A moment hierarchy for spins 1/2 on a polyhedron of 4 triangles and 16 pentagons

All 28 sites have spin s = 1/2. H = Σ J Sᵢ·Sⱼ over 46 bonds:
J = 1 on the path 1–2–…–28, 1–9, 1–12, 2–6, 3–13, 4–19, 5–21, 7–9, 7–22, 8–24, 10–15, 10–25, 11–15, 14–18, 14–19, 16–26, 17–28, 20–22, 20–28, 23–27
It has 2.7×10⁸ states and 8 site symmetries. Enclose its ground-state energy E₀.

Bounds are rounded outwards (lower ones down, upper ones up). Gaps and percentages come from the printed bounds.

Luttinger–Tisza. As a matrix, J + diag(μ) ⪰ 0 for μ = 2.39 on {1,4,6,13,16,23,25,28}, 2.21 on {2,3,26,27}, 2.47 on {5,12,17,24}, 2.42 on {7,9,10,14,15,19,20,22} and 1.95 on {8,11,18,21}. Then H + ½Σ μSᵢ² is a sum of squares, and E₀ ≥ −½Σ μ s(s+1) = −½(8×2.39×0.75 + 4×2.21×0.75 + 4×2.47×0.75 + 8×2.42×0.75 + 4×1.95×0.75) ≥ −24.375. With s² instead, unentangled states have ⟨H⟩ ≥ −8.125.

Or split H into solvable pieces and their symmetry images, and add up the minima. S(A) sums the spins on the sites A:
  0.5 S₇·S(6,8,9,22) ≥ −0.5×(1/2)×(2 + 1) = −0.75 [8 images]
  0.5 S₁·S(2,9,12) ≥ −0.5×(1/2)×(3/2 + 1) = −0.625 [8 images]
  0.5 S₂·S(1,3,6) ≥ −0.5×(1/2)×(3/2 + 1) = −0.625; likewise S₃·S(2,4,13), S₂₆·S(16,25,27) and S₂₇·S(23,26,28)
  0.5 S₅·S(4,6,21) ≥ −0.5×(1/2)×(3/2 + 1) = −0.625; likewise S₁₂·S(1,11,13), S₁₇·S(16,18,28) and S₂₄·S(8,23,25)
  0.5 S₈·S(7,9,24) ≥ −0.5×(1/2)×(3/2 + 1) = −0.625; likewise S₁₁·S(10,12,15), S₁₈·S(14,17,19) and S₂₁·S(5,20,22)
Pairs in several pieces get their full J: 2×0.5 = 1 on 1–2, 1–9, 1–12, 2–3, 5–21, 7–8, 7–9, 7–22 (and pairs equivalent by symmetry). So E₀ ≥ −8×0.75 − 8×0.625 − 4×0.625 − 4×0.625 − 4×0.625 = −18.5. Luttinger–Tisza's optimum would make 0.5 S₅·S(4,6,21) ≈ −0.93, below its minimum.

Singlets on 1–9, 2–6, 3–13, 4–19, 5–21, 7–22, 8–24, 10–25, 11–12, 14–15, 16–26, 17–18, 20–28, 23–27 give E₀ ≤ −14×0.75 = −10.5.

Matrix-product states of spin 0 keeping 10, 30, 100 and 300 multiplets (16 s) certify E₀ ≤ −12.879, −13.349, −13.523 and −13.553. From below, minimize ⟨H⟩ over moments that obey ⟨O†O⟩ ≥ 0 for O in a growing span of operators, and two commutator conditions that any ground state meets. Quadratics are Sᵢ·Sⱼ, Sᵢ×Sⱼ and the symmetric traceless tensors SᵢᵃSⱼᵇ. Gaps are relative to the best trial energy, −13.553:
  the identity and the 28 spins, which is Luttinger–Tisza with the best μ (59 moments, <0.1 s): E₀ ≥ −24.362, gap 80%
  + quadratics on the 46 bonds (450 moments, 0.1 s): E₀ ≥ −15.589, gap 15%
  + ⟨[H, Sᵢ·Sⱼ×Sₖ]⟩ = 0 on connected sites, where it needs no new moments (450 moments, 0.1 s): E₀ ≥ −15.566, gap 15%
  + ⟨[O†, [H, O]]⟩ ≥ 0 on bonds (463 moments, 0.2 s): E₀ ≥ −15.128, gap 12%
So −0.5403 ≤ E₀/28 ≤ −0.4840. Entanglement gains at least −8.125 + 13.553 = 5.428, and the enclosure's width, 1.575, is 29% of that.

The quadratics gain 8.773 in reaching −15.589. That bound barely changes without Sᵢ·Sⱼ, falls to −17.614 (23% of the gain lost) without Sᵢ×Sⱼ and barely changes without the tensors.

Uncertified mean ⟨Sᵢ·Sⱼ⟩ in the last relaxation (trial state in brackets), for 62 of the 378 pairs:
  distance 1: −0.389 (−0.399) on 8 pairs like 1–2, −0.363 (−0.285) on 8 pairs like 1–9, −0.336 (−0.269) on 8 pairs like 1–12, −0.301 (−0.183) on 2 pairs like 2–3, −0.425 (−0.475) on 4 pairs like 5–21, −0.272 (−0.182) on 8 pairs like 7–8, −0.131 (−0.209) on 4 pairs like 7–9
  distance 2: 0.063 (0.052) on 8 pairs like 1–3
  distance 3: 0.035 (−0.032) on 4 pairs like 1–4
  distance 4: 0.127 (0.017) on 8 pairs like 1–16
The pieces' gap of 37% arises as the trial state's unrounded correlations give 0.5 S₇·S(6,8,9,22) ≈ −0.51 against −0.75, 0.5 S₁·S(2,9,12) ≈ −0.48 against −0.625, 0.5 S₂·S(1,3,6) ≈ −0.49 against −0.625, 0.5 S₅·S(4,6,21) ≈ −0.51 against −0.625 and 0.5 S₈·S(7,9,24) ≈ −0.42 against −0.625.

With ⟨H⟩ at most the trial energy, quadratics and commutators certify that in any ground state ⟨Sᵢ·Sⱼ⟩, averaged over the 8 pairs like 7–8, is in [−0.493, 0.072], which leaves its sign open. Likewise S(S+1) ≤ 35.9, so the total spin is at most 5.